Temple's bound by hand for the lowest S level of charges −2, −3, +7 with masses 5, 1, ∞

Particles 1, 2 and 3 have charges −2, −3, +7 and masses 5, 1, ∞, and move in continuous space. With ħ = 1,
H = p₁²/10 + p₂²/2 − 14/r₁ − 21/r₂ + 6/r₁₂,
where r₁ and r₂ are measured from particle 3.
The S sector has L = 0 and even parity. Its continuum starts at E∞ = −490, the 1s energy of the pair (1, 3). Enclose its lowest level E₁ with a single exponential, relative to the binding energy B = E∞ − E₁.

Bounds are rounded outwards (lower ones down, upper ones up). Gaps and the final percentages come from the printed numbers.

The next level. Removing the positive term 6/r₁₂ lowers the first levels to −710.5 (1s1s), −545.125 (1s2s) and −514.5 (1s3s). On 1s1s and 1s2s, r₁₂ has the matrix D ≈ [0.075398, −0.025817; −0.025817, 0.28675], and by Cauchy–Schwarz 1/r₁₂ is at least the operator that is D⁻¹ on them and 0 elsewhere (Bazley's projection). Adding 6D⁻¹ to their energies gives [−628.391, 7.393; 7.393, −523.535], with eigenvalues −628.91 and −523.02. 1s3s and the higher states stay put, so, rounding down, E₂ ≥ −523.1. With no level in between, (H − E₁)(H + 523.1) ≥ 0, which is Temple's E₁ ≥ ⟨H⟩ − σ²/(−523.1 − ⟨H⟩) for a state with ⟨H⟩ < −523.1 and variance σ².

An uncorrelated function. Take φ = exp(−70r₁ − 16.5r₂), with θᵢ the angle at particle i:
Hφ/φ = −626.125 − 4.5/r₂ + 6/r₁₂.
Here ⟨1/r₂⟩ = 16.5 and ⟨1/r₁₂⟩ ≈ 15.414, so ⟨H⟩ ≈ −626.125 − 74.250 + 92.484 = −607.891, which rounds up to −607.89. Also ⟨1/r₁₂²⟩ ≈ 436.77, ⟨1/r₂²⟩ = 544.5 and ⟨1/(r₂r₁₂)⟩ ≈ 398.61. The covariances of 1/r₂ and 1/r₁₂ are
[272.3, 144.3; 144.3, 199.2].
Weighted by the coefficients in Hφ/φ, the diagonal gives 5514 + 7171 and the cross terms −7792, so σ² ≈ 4890. Subtracting 4890/84.79 gives −665.6 ≤ E₁ ≤ −607.89.

A correlated function. Take φ = exp(−70r₁ − 20r₂ + 3.4r₁₂):
Hφ/φ = −696.936 − 1/r₂ + 1.92/r₁₂ + 47.6 cos θ₁ + 68 cos θ₂.
Here ⟨1/r₂⟩ ≈ 16.828, ⟨1/r₁₂⟩ ≈ 15.261, ⟨cos θ₁⟩ ≈ 0.26659 and ⟨cos θ₂⟩ ≈ 0.93307, so ⟨H⟩ ≈ −696.936 − 16.828 + 29.301 + 12.690 + 63.449 = −608.324, which rounds up to −608.32. The covariances of 1/r₂, 1/r₁₂, cos θ₁ and cos θ₂ are
[293, 144, 2.06, −1.50; 144, 188, −0.322, −1.13; 2.06, −0.322, 0.311, −0.0161; −1.50, −1.13, −0.0161, 0.0273].
Weighted by the coefficients in Hφ/φ, the diagonal gives 293 + 693 + 705 + 126 and the cross terms −1003, so σ² ≈ 814. Subtracting 814/85.22 gives −617.88 ≤ E₁ ≤ −608.32.

For scale, a separate calculation with 126 Hylleraas terms gives −609.1384 ≤ E₁ ≤ −609.1322, whose upper end gives B ≈ 119. These are several choices of exp(−αr₁ − βr₂ + γr₁₂), some tuned on a coarse grid:
choice | α, β, γ | E₁ ≤ | σ² | E₁ ≥ | gap/B
hydrogenic | 70, 21, 0 | −596.37 | 10500 | −740 | 1.2
tuned for ⟨H⟩ at γ = 0 | 69.5, 16, 0 | −608.06 | 4960 | −666.5 | 0.49
tuned for Temple at γ = 0 | 70, 16.5, 0 | −607.89 | 4890 | −665.6 | 0.48
tuned for ⟨H⟩ | 69.5, 17.5, 1.7 | −608.75 | 2100 | −633.3 | 0.21
tuned for Temple | 70, 20, 3.4 | −608.32 | 814 | −617.88 | 0.080
exact cusps | 70, 21, 5 | −607.50 | 1573 | −626.14 | 0.16

One more term, ψ = (1 + t f) exp(−70r₁ − 20r₂ + 3.4r₁₂), with t chosen for the lower bound:
f | t | E₁ ≤ | σ² | E₁ ≥ | gap/B
r₁₂² | −4.8 | −607.38 | 733 | −616.08 | 0.073
r₁r₂ cos θ₃ | 19 | −608.74 | 423.1 | −613.69 | 0.042
r₂² | 6 | −608.48 | 764 | −617.43 | 0.075
The table leaves out f = r₁₂, (r₁ − r₂)², r₁r₂, r₁, r₂ and (r₁₂ − r₂), each of which removes under 3% of the lower bound's error. For f = r₁r₂ cos θ₃, in Lehmann's form, E₁ ≥ −523.1 + ‖(H + 523.1)ψ‖²/⟨ψ|H + 523.1|ψ⟩ ≈ −523.1 − (8077 − 34.16t + 0.8332t²)/(85.22 + 0.02795t − 0.001198t²), which at t = 19 is at least −613.69.

Measured from −609.1322, that function's upper bound is 0.33% of B higher and its lower bound 3.8% lower, against 85% without repulsion. Bazley's small matrix itself gives E₁ ≥ −629.0, which is 17% lower.